Two-electron density-matrix bounds for HBS with B–S at 3.2 Å, (8e, 8o)

The model geometry is linear, with these bond lengths in Å: B–S 1.61; B–H 1.19. From there B–S is set to 3.2 Å, the pieces moving rigidly. H is the Coulomb Hamiltonian of 8 electrons in the 8 natural orbitals of a ¹A₁ CASSCF/cc-pVDZ solution, with 7 inner orbitals (5 a₁, 1 b₁, 1 b₂) kept full. This finite model is defined by its integrals in double precision, and its lower bounds say nothing about the continuum.

Orbitals (C2v labels; main atomic weights):
1 (a₁): σ(B–H); H 1s 46%, B 2s 37%
2 (b₁), 3 (b₂): S 3pπ
4 (a₁): σ(B–S); S 3p 43%, B 2p 30%
5 (a₁): σ*(B–S); S 3p 57%, B 2s 21%
6 (b₁), 7 (b₂): B 2pπ
8 (a₁): σ*(B–H); H 1s 50%, B 2p 33%

The determinant Φ with occupations |22220000⟩ lies at −422.4407 hartree. E is H's lowest singlet eigenvalue, in millihartree (mEh) from there, and −E will be called the correlation energy. How closely does each positivity condition bound E, and what does it forbid?

Energy bounds are rounded outwards (lower ones down, upper ones up). The gaps and percentages that follow come from the printed numbers, and are rounded down where marked ≥.

⟨H⟩ is linear in the one- and two-electron density matrices (the moments), so its minimum under conditions that every state obeys is a lower bound, here certified in interval arithmetic. The minimizing moments are called the optimum. With annihilators a, occupations n = a†a and their total N, ⟨B†B⟩ ≥ 0 for any linear combination B of monomials aa (D), a†a† (Q) or a†a (G). For aaa (T1) or a†aa (T2), the three-electron terms cancel in ⟨B†B + BB†⟩ ≥ 0. The moments are spin-invariant, and obey the sum rules ⟨X(N − 8)⟩ = ⟨XS_z⟩ = 0 for X = 1 or a†a. So the 8 electrons form 10 singlet and 18 triplet pairs, as do the 8 holes. The 352 distinct moments fill blocks of these sizes.
operators | A₁ | A₂ | B₁ | B₂
D, Q, spin 0 | 16 | 4 | 8 | 8
D, Q, spin 1 | 8 | 4 | 8 | 8
G, spin 0 | 24 | 8 | 16 | 16
G, spin 1 | 24 | 8 | 16 | 16
T1, spin 1/2 | 52 | 32 | 42 | 42
T1, spin 3/2 | 12 | 16 | 14 | 14
T2, spin 1/2 | 160 | 96 | 128 | 128
T2, spin 3/2 | 64 | 48 | 56 | 56

H couples Φ by V = 120 mEh to a function with occupations |21211100⟩ that lies Δ = 293 above it, so those two alone reach about Δ/2 − √(V² + Δ²/4) = −43. Full CI (492 ¹A₁ functions) gives a state Ψ with the leading weights |22220000⟩ 0.417, |21211100⟩ 0.081, |22111010⟩ 0.081, |21220100⟩ 0.069, |22120010⟩ 0.069, |21120110⟩ 0.046 and occupations 1.972, 1.651, 1.651, 1.500, 0.514, 0.347, 0.347, 0.018. With such a weight, Φ may lie well above the Hartree–Fock determinant, which would make relative gaps look smaller. Another singlet lies only about 11 mEh higher, so an optimum may resemble a mixture of states more than Ψ. Ψ proves E ≤ −196.91 and is numerically exact, so a lower bound's gap to that is its own slack. Among cheaper upper bounds, CISD (51 functions) gives −152, CISDT (159 functions) gives −170 and CISDTQ (333 functions) gives −190.7.

In the ladder, Pauli caps each spin orbital at one electron. An eigenvalue is the least value of a condition's mean square over B with coefficients of norm 1, and the last column has those below −10⁻⁵ of the next two conditions, at each optimum.
conditions | E ≥ | gap | gap over −E | seconds | eigenvalues
D | −4517 | 4320.09 | 2194% | 0.2 | Q −3.0, G −12
D+Pauli | −3415 | 3218.09 | 1634% | 0.2 | Q −1.0, G −5.5
DQ | −1446 | 1249.09 | 634% | 0.2 | G −3.0, T1 −0.50
DG | −247.4 | 50.49 | 26% | 0.3 | Q −0.37, T1 −0.36
DQG | −221.6 | 24.69 | 13% | 0.3 | T1 −0.047, T2 −0.078
DQG+T1 | −214.04 | 17.13 | 8.7% | 0.6 | T2 −0.035
DQG+T2 | −202.98 | 6.07 | 3.1% | 3.1 | T1 −0.0011
DQG+T1+T2 | −202.96 | 6.05 | 3.1% | 3.0 | –

D alone lets orbital 1 [σ(B–H)] hold 3.96 electrons, and Pauli closes 26% of the D gap.

The D+Pauli optimum violates Q, for example on orbital 1 [σ(B–H)]. For B = a†₁↑a†₁↓, B†B = (1−n₁↑)(1−n₁↓) = 1 − n₁↑ − n₁↓ + n₁↑n₁↓ has the mean 0.009 in Ψ, but −0.988 in that optimum. In all, Q closes 61% of the D+Pauli gap. Imposing this inequality alone gives E ≥ −2857, or 28% of the gain from Q.

The DQ optimum violates G, for example on orbitals 1 [σ(B–H)] and 4 [σ(B–S)]. For B = a†₁↑a₄↓, B†B = (1−n₁↑)n₄↓ = n₄↓ − n₁↑n₄↓ has the mean 0.008 in Ψ, but −1.288 in that optimum. In all, G closes 98% of the DQ gap. Imposing this inequality alone gains next to nothing. All of G on these 2 orbitals gains next to nothing.

The DG optimum violates Q, for example on orbitals 2, 3 [S 3pπ]. Take B₁ = a†₃↑a†₃↓ and B₂ = a†₂↑a†₂↓.
rounded mean of | Ψ | DG
B₁†B₁ = (1−n₃↑)(1−n₃↓) = 1 − n₃↑ − n₃↓ + n₃↑n₃↓ | 0.035 | −0.018
B₂†B₂ = (1−n₂↑)(1−n₂↓) = 1 − n₂↑ − n₂↓ + n₂↑n₂↓ | 0.035 | −0.018
B₁†B₂ = a₃↓a₃↑a†₂↑a†₂↓ = a†₂↑a†₂↓a₃↓a₃↑ | 0.006 | −0.150
The last column's −0.018 for B₁ is already impossible, and the cross term makes it worse. For B = B₁ + B₂, ⟨B†B⟩ = −0.018 − 0.018 − 2×0.150 = −0.336, against 0.082 in Ψ. In all, Q closes 51% of the DG gap. Imposing this 2×2 block alone gives E ≥ −243.8, or 14% of the gain from Q. All of Q on these 2 orbitals gives E ≥ −243.8, or 14% of that gain.

The DQG optimum violates T1, for example on orbitals 2 [S 3pπ], 4 [σ(B–S)] and 5 [σ*(B–S)]. Take B₁ = a₄↑a₂↓a₂↑ and B₂ = a₅↓a₅↑a₄↑ (braces are anticommutators).
rounded mean of | Ψ | DQG
{B₁†, B₁} = n₂↑n₂↓n₄↑ + (1−n₂↑)(1−n₂↓)(1−n₄↑) = 1 − n₂↑ − n₂↓ − n₄↑ + n₂↑n₂↓ + n₂↑n₄↑ + n₂↓n₄↑ | 0.568 | 0.630
{B₂†, B₂} = n₄↑n₅↑n₅↓ + (1−n₄↑)(1−n₅↑)(1−n₅↓) | 0.019 | 0.001
{B₁†, B₂} = [n₄↑ + (1−n₄↑)]a†₂↑a†₂↓a₅↓a₅↑ = a†₂↑a†₂↓a₅↓a₅↑ | −0.051 | −0.092
In the last column the cross term's size exceeds the Cauchy–Schwarz limit √(0.630×0.001) = 0.025. For B = B₁ + 5B₂, ⟨B†B + BB†⟩ = 0.630 + 25×0.001 − 10×0.092 = −0.265, against 0.533 in Ψ. In all, T1 closes 31% of the DQG gap. Imposing this 2×2 block alone gains next to nothing. All of T1 on these 3 orbitals gains next to nothing.

The DQG optimum violates T2, for example on orbitals 3 [S 3pπ], 5 [σ*(B–S)] and 7 [B 2pπ]. Take B₁ = a†₃↓a₇↑a₅↑ and B₂ = a†₅↓a₇↑a₃↑.
rounded mean of | Ψ | DQG
{B₁†, B₁} = (1−n₃↓)n₅↑n₇↑ + n₃↓(1−n₅↑)(1−n₇↑) = n₃↓ − n₃↓n₅↑ − n₃↓n₇↑ + n₅↑n₇↑ | 0.563 | 0.625
{B₂†, B₂} = n₃↑(1−n₅↓)n₇↑ + (1−n₃↑)n₅↓(1−n₇↑) | 0.012 | 0.006
{B₁†, B₂} = −[n₇↑ + (1−n₇↑)]a†₅↑a†₅↓a₃↓a₃↑ = −a†₅↑a†₅↓a₃↓a₃↑ | 0.051 | 0.092
In the last column the cross term's size exceeds the Cauchy–Schwarz limit √(0.625×0.006) = 0.061. For B = B₁ − 5B₂, ⟨B†B + BB†⟩ = 0.625 + 25×0.006 − 10×0.092 = −0.145, against 0.353 in Ψ. In all, T2 closes 75% of the DQG gap. Imposing this 2×2 block alone gains next to nothing. All of T2 on these 3 orbitals gains next to nothing.

The DQG+T1 optimum violates T2, for example on orbitals 1 [σ(B–H)], 4 [σ(B–S)] and 8 [σ*(B–H)]. Take B₁ = a†₁↓a₈↑a₁↑ and B₂ = a†₄↓a₈↑a₁↑.
rounded mean of | Ψ | DQG+T1
{B₁†, B₁} = n₁↑(1−n₁↓)n₈↑ + (1−n₁↑)n₁↓(1−n₈↑) = n₁↓ − n₁↑n₁↓ + n₁↑n₈↑ − n₁↓n₈↑ | 0.0047 | 0.0045
{B₂†, B₂} = n₁↑(1−n₄↓)n₈↑ + (1−n₁↑)n₄↓(1−n₈↑) | 0.0036 | −0.0002
{B₁†, B₂} = −[n₁↑n₈↑ − (1−n₁↑)(1−n₈↑)]a†₄↓a₁↓ = (1 − n₁↑ − n₈↑)a†₄↓a₁↓ | −0.0013 | −0.0056
The last column's −0.0002 for B₂ is already impossible, and the cross term makes it worse. For B = B₁ + B₂, ⟨B†B + BB†⟩ = 0.0045 − 0.0002 − 2×0.0056 = −0.0069, against 0.0057 in Ψ. In all, T2 closes 65% of the DQG+T1 gap. Imposing this 2×2 block alone gives E ≥ −213.79, or 2.3% of the gain from T2. All of T2 on these 3 orbitals gives E ≥ −213.58, or 4.2% of that gain.

The optima's moments, here and above, are uncertified. In this selection, n with no arrow counts both spins, and S is an orbital's spin.
rounded mean of | Ψ | DQG+T1+T2 | DQG+T1 | DQG | DQ
n₁ | 1.972 | 1.962 | 1.954 | 1.946 | 1.000
n₂, n₃ | 1.651 | 1.658 | 1.672 | 1.685 | 1.000
n₄ | 1.500 | 1.513 | 1.562 | 1.590 | 1.000
n₅ | 0.514 | 0.541 | 0.512 | 0.499 | 1.000
n₆, n₇ | 0.347 | 0.324 | 0.301 | 0.283 | 1.000
n₈ | 0.018 | 0.021 | 0.026 | 0.030 | 1.000
a†₅↑a†₅↓a₄↓a₄↑ | −0.281 | −0.284 | −0.292 | −0.301 | 0.106
a†₈↑a†₈↓a₁↓a₁↑ | −0.073 | −0.076 | −0.088 | −0.092 | 0.107
a†₆↑a†₆↓a₂↓a₂↑ | −0.065 | −0.068 | −0.072 | −0.077 | −0.021
S₂·S₆ | −0.142 | −0.134 | −0.121 | −0.115 | 0.448
S₅·S₆ | −0.067 | −0.060 | −0.056 | −0.049 | 0.000

So −202.96 ≤ E ≤ −196.91. CISD provably holds at least 152/221.6 ≥ 68.5% of the correlation energy by DQG, and 152/202.96 ≥ 74.8% by DQG+T1+T2.